The Ising ferromagnet in a field on the stacked triangular lattice, from its Lee–Yang zeros

The infinite stacked triangular lattice has a site at each integer (r₁,r₂,r₃). Bonds join sites that differ by (1,0,0), (0,1,0), (0,0,1) or (1,−1,0). Relative to all spins up, each bond of unlike spins has weight u = e^(−2βJ) = 5/6, and each down spin z = e^(−2βh) = 1/4. Bound p = lim (ln Z)/N per site.

Bounds, including that on the zeros' angle, are rounded outwards (lower ones down, upper ones up). Gaps come from the printed numbers.

By Lee and Yang all zeros lie at z = e^(iθ), so p is the mean of g(x) = ½ ln(9/16 + (1/4)x) over x = 2 − 2cos θ in [0, 4], and g's derivatives alternate in sign. The cluster expansion p = Σ bₖzᵏ gives cₖ = ⟨cos kθ⟩ = −k bₖ, and then ⟨x⟩ = 2 − 2c₁, ⟨x²⟩ = 6 − 8c₁ + 2c₂, and so on.

A cell has one site of coordination 8, four bonds, two triangles and six four-rings. Expanding the density of down spins on Weitz's tree of self-avoiding walks gives:
b₁ = u⁸, so c₁ ≈ −0.2326
b₂ = 4u¹⁴ − (9/2)u¹⁶, so c₂ ≈ −0.1363
b₃ = 2u¹⁸ + 22u²⁰ − 58u²² + (103/3)u²⁴, so c₃ ≈ −0.09074
b₄ = 3u²² + 27u²⁴ + 102u²⁶ − 612u²⁸ + 807u³⁰ − (1309/4)u³², so c₄ ≈ −0.05883
b₅ = 6u²⁶ + 57u²⁸ + 216u³⁰ + 89u³² − 5448u³⁴ + 12957u³⁶ − 11406u³⁸ + (17646/5)u⁴⁰, so c₅ ≈ −0.03370
b₆ = 16u³⁰ + 138u³² + 603u³⁴ + 698u³⁶ − 5399u³⁸ − 37894u⁴⁰ + (501847/3)u⁴² − 248646u⁴⁴ + 164379u⁴⁶ − (82355/2)u⁴⁸, so c₆ ≈ −0.01394

For k = 0, 1, …, the moments mₖ = ⟨xᵏ⟩ begin 1, 2070241/839808, then about 7.58794, 25.5229, 89.7489, 324.024. The means of (4 − x)xᵏ begin 1288991/839808, then about 2.27260, 4.82886, 12.3427, 34.9721. These means, and the rules and series below, use the unrounded cₖ.

A Gauss, Radau or Lobatto rule replaces the spectrum by a few weighted nodes with the same moments up to order K, fixing none, one or both ends of x's range as nodes. The others are the roots of a polynomial that is orthogonal under the weight which vanishes at those ends. The rule integrates a Hermite interpolant of g, whose remainder has one sign, so rules with a node at 0 give lower bounds and the others upper bounds.
K = 1: Lobatto gives 0.3837 g(0) + 0.6163 g(4) ≈ −0.1104 + 0.1375, so p ≥ 0.027.
   Gauss gives g(2.465), so p ≤ 0.083.
K = 2: Radau gives 0.1991 g(0) + 0.8009 g(3.078) ≈ −0.0573 + 0.1148, so p ≥ 0.0575.
   Radau gives 0.6092 g(1.481) + 0.3908 g(4) ≈ −0.0212 + 0.0872, so p ≤ 0.0660.
K = 3: Lobatto gives 0.1163 g(0) + 0.57037 g(2.1248) + 0.3133 g(4) ≈ −0.0335 + 0.0255 + 0.0699, so p ≥ 0.0619.
   Gauss, from the roots of x² − 4.512x + 3.534, gives 0.4161 g(1.009) + 0.5839 g(3.503) ≈ −0.0426 + 0.1061, so p ≤ 0.0635.
K = 4: Radau, from the roots of x² − 5.1637x + 5.5408, gives 0.072111 g(0) + 0.43119 g(1.5211) + 0.49670 g(3.6426) ≈ −0.02075 − 0.01270 + 0.09621, so p ≥ 0.06276.
   Radau, from the roots of x² − 3.5472x + 2.1061, gives 0.30435 g(0.7540) + 0.45322 g(2.7932) + 0.24243 g(4) ≈ −0.04358 + 0.05252 + 0.05410, so p ≤ 0.06304.

Gaps are relative to the last row's midpoint, p ≈ 0.0629.
K | p ≥ | p ≤ | gap/p
5 | 0.062903 | 0.062958 | 0.087%
6 | 0.062931 | 0.062943 | 0.019%
These rules and 6 exact moments took 1 s. The cluster expansion begins with about 0.05814 + 0.004259 + 0.0004726 + 5.745×10⁻⁵ ≈ 0.06293. Over a range of z, K = 6 gives:
z | p ≥ | p ≤
1/10 | 0.023970 | 0.023971
1/4 | 0.062931 | 0.062943
1/2 | 0.1375 | 0.1386
3/4 | 0.221 | 0.234
9/10 | 0.263 | 0.302

The magnetization is M = ⟨(15/16)/(9/16 + (1/4)x)⟩. That function's derivatives have the opposite signs, so the K = 6 rules swap sides and give 0.86326 ≤ M ≤ 0.86341. The lowest node of the upper rule for p, x = 0.502, proves that zeros come within 0.725 radians of z = 1.